When does a Dirac level dive? Critical couplings of the softened Coulomb field 1/√(r² + 0.3r)

In the continuum in three dimensions (ħ = c = 1, unit mass), the radial Dirac equations are G′ + κG/r = (1 + E − V)F and F′ − κF/r = (1 − E + V)G. Here V = −ζf, with f = 1/√(r² + 0.3r). For κ = −1, 1 and −2, bound the ζ at which the lowest level reaches the lower continuum, E = −1. Errors are relative to that ζ.

Bounds are rounded outwards (lower ones down, upper ones up). Errors come from the printed numbers.

At E = −1, eliminating F leaves the form ∫[(G′ + κG/r)²/(ζf) + (2 − ζf)G²] dr, which is positive until the level dives. Completing the square with any y(r) gives ζ ≥ inf L, where L = (2 + y′ − 2κy/r)/((1 + y²)f). Setting the form to zero for a trial G, with averages in G², gives ζ ≤ (1 + √(1 + PK))/P, with P = ⟨f⟩ and K = ⟨(G′/G + κ/r)²/f⟩. From a simple start, and with coefficients from convex optimization, each step adds the term that does best and can be rounded and proved in interval arithmetic, with near ties going to the shorter formula. A few of the others, picked by rank, are compared with it, using unrounded and uncertified optima. The tables give L at a few radii, the lower bound's error, and the time to round and prove it. Errors are measured from the middle of a validated node count's interval.

Take κ = −1.
1. With y = 0.8, L = (2 + 1.6/r)/(1.64f) ≥ 1.89, tightest at r ≈ 0.28.
2. Adding ln(1 + 5r) removes 95% of the error. That gain would be 96% as large with 1/(0.5 + r) and 51% with r/√(0.04 + r²). With y = 0.26 + 0.552 ln(1 + 5r), y′ + 2y/r = 0.52/r + 1.104 ln(1 + 5r)/r + 2.76/(1 + 5r) and L ≥ 2.188, tightest at r ≈ 0.12 and 0.58.
3. Adding e^(−20r) removes 55% of the error. That gain would be 90% as large with r/√(0.0025 + r²) and 21% with r/(0.1 + r). With y = 0.254 + 0.548 ln(1 + 5r) − 0.09e^(−20r), y′ + 2y/r = 0.508/r + 1.096 ln(1 + 5r)/r + 2.74/(1 + 5r) + (1.8 − 0.18/r)e^(−20r) and L ≥ 2.1964, tightest at r ≈ 0.15 and 0.48.
4. Adding √r removes 64% of the error. That gain would be 98% as large with r e^(−r) and 31% with r/(0.05 + r). With y = 0.18 + 0.32 ln(1 + 5r) − 0.086e^(−20r) + 0.5234√r, y′ + 2y/r = 0.36/r + 0.64 ln(1 + 5r)/r + 1.6/(1 + 5r) + 0.172(10 − 1/r)e^(−20r) + 1.3085/√r and L ≥ 2.2008, tightest at r ≈ 0.20 and 0.74.
A node count gives 2.20331 < ζ < 2.20332.
step | L(0.03) | L(0.13) | L(0.31) | L(0.67) | L(2) | error | time
1 | 3.36 | 2.06 | 1.90 | 2.16 | 3.66 | 14% | 10 ms
2 | 2.401 | 2.190 | 2.195 | 2.189 | 2.344 | 0.70% | 70 ms
3 | 2.2238 | 2.1969 | 2.1977 | 2.1999 | 2.367 | 0.31% | 0.1 s
4 | 2.2022 | 2.2031 | 2.2024 | 2.2010 | 2.2397 | 0.11% | 0.2 s
G = r e^(−3.6r) has P ≈ 2.30275 and K = ⟨3.6²/f⟩ ≈ 7.02549, so ζ ≤ 2.235 (1.4%). G = r^(3/2) e^(−6.2√r) has P ≈ 2.29029 and K = ⟨(0.5/r − 3.1/√r)²/f⟩ ≈ 6.73896, so ζ ≤ 2.2067 (0.15%).

Take κ = 1.
1. With y = −0.8, L = (2 + 1.6/r)/(1.64f) ≥ 1.89, tightest at r ≈ 0.28.
2. Adding ln(1 + 50r) removes 88% of the error. That gain would be 99.7% as large with 1/(0.2 + r). With y = −2.4 + 0.658 ln(1 + 50r), y′ − 2y/r = 4.8/r + 1.316(25/(1 + 50r) − ln(1 + 50r)/r) and L ≥ 2.492, tightest at r ≈ 0.19 and 1.2.
3. Adding r/(0.0001 + r²) removes 86% of the error. That gain would be 98% as large with 1/(0.01 + r). With y = −2 + 0.5554 ln(1 + 50r) − 0.0462r/(0.0001 + r²), y′ − 2y/r = 4/r + 1.1108(25/(1 + 50r) − ln(1 + 50r)/r) + 462(1 + 30000r²)/(1 + 10000r²)² and L ≥ 2.563, tightest at r ≈ 0.016, 0.16 and 0.66.
A node count gives 2.574987 < ζ < 2.574988.
step | L(0.03) | L(0.1) | L(0.26) | L(0.57) | L(1) | error | time
1 | 3.36 | 2.20 | 1.90 | 2.06 | 2.50 | 27% | 10 ms
2 | 3.175 | 2.562 | 2.505 | 2.545 | 2.502 | 3.2% | 80 ms
3 | 2.594 | 2.572 | 2.568 | 2.565 | 2.591 | 0.47% | 0.2 s
G = r² e^(−5.1r) has P ≈ 1.84832 and K = ⟨(3/r − 5.1)²/f⟩ ≈ 7.97797, so ζ ≤ 2.69 (4.5%). G = r² e^(−6.9√r) has P ≈ 1.839307 and K = ⟨(3/r − 3.45/√r)²/f⟩ ≈ 7.049718, so ζ ≤ 2.57554 (0.021%).

Take κ = −2.
1. With y = 0.8, L = (2 + 3.2/r)/(1.64f) ≥ 3.22, tightest at r ≈ 0.42.
2. Adding ln(1 + 5r) removes 97% of the error. That gain would be 98% as large with r/(1 + r). With y = 0.23 + 0.49 ln(1 + 5r), y′ + 4y/r = 0.92/r + 1.96 ln(1 + 5r)/r + 2.45/(1 + 5r) and L ≥ 3.4888, tightest at r ≈ 0.17 and 0.66.
3. Adding e^(−2r) removes 80% of the error. That gain would be 94% as large with r/(1 + r²). With y = −0.08 + 0.6537 ln(1 + 5r) + 0.2951e^(−2r), y′ + 4y/r = −0.32/r + 0.6537(4 ln(1 + 5r)/r + 5/(1 + 5r)) + 0.5902(2/r − 1)e^(−2r) and L ≥ 3.4954, tightest at r ≈ 0.18, 0.58 and 1.3.
A node count gives 3.497089 < ζ < 3.497090.
step | L(0.09) | L(0.23) | L(0.45) | L(0.83) | L(2) | error | time
1 | 4.29 | 3.39 | 3.23 | 3.46 | 4.71 | 7.9% | 10 ms
2 | 3.5240 | 3.4918 | 3.4925 | 3.4922 | 3.629 | 0.24% | 70 ms
3 | 3.5230 | 3.4960 | 3.4958 | 3.4959 | 3.5021 | 0.048% | 0.1 s
G = r² e^(−4.6r) has P ≈ 1.70534 and K = ⟨4.6²/f⟩ ≈ 14.2778, so ζ ≤ 3.539 (1.2%). G = r^(5/2) e^(−8√r) has P ≈ 1.68918 and K = ⟨(0.5/r − 4/√r)²/f⟩ ≈ 13.6668, so ζ ≤ 3.49739 (0.0086%).

The local and trial bounds alone prove that κ = −1 dives before κ = 1, and prove that κ = 1 dives before κ = −2.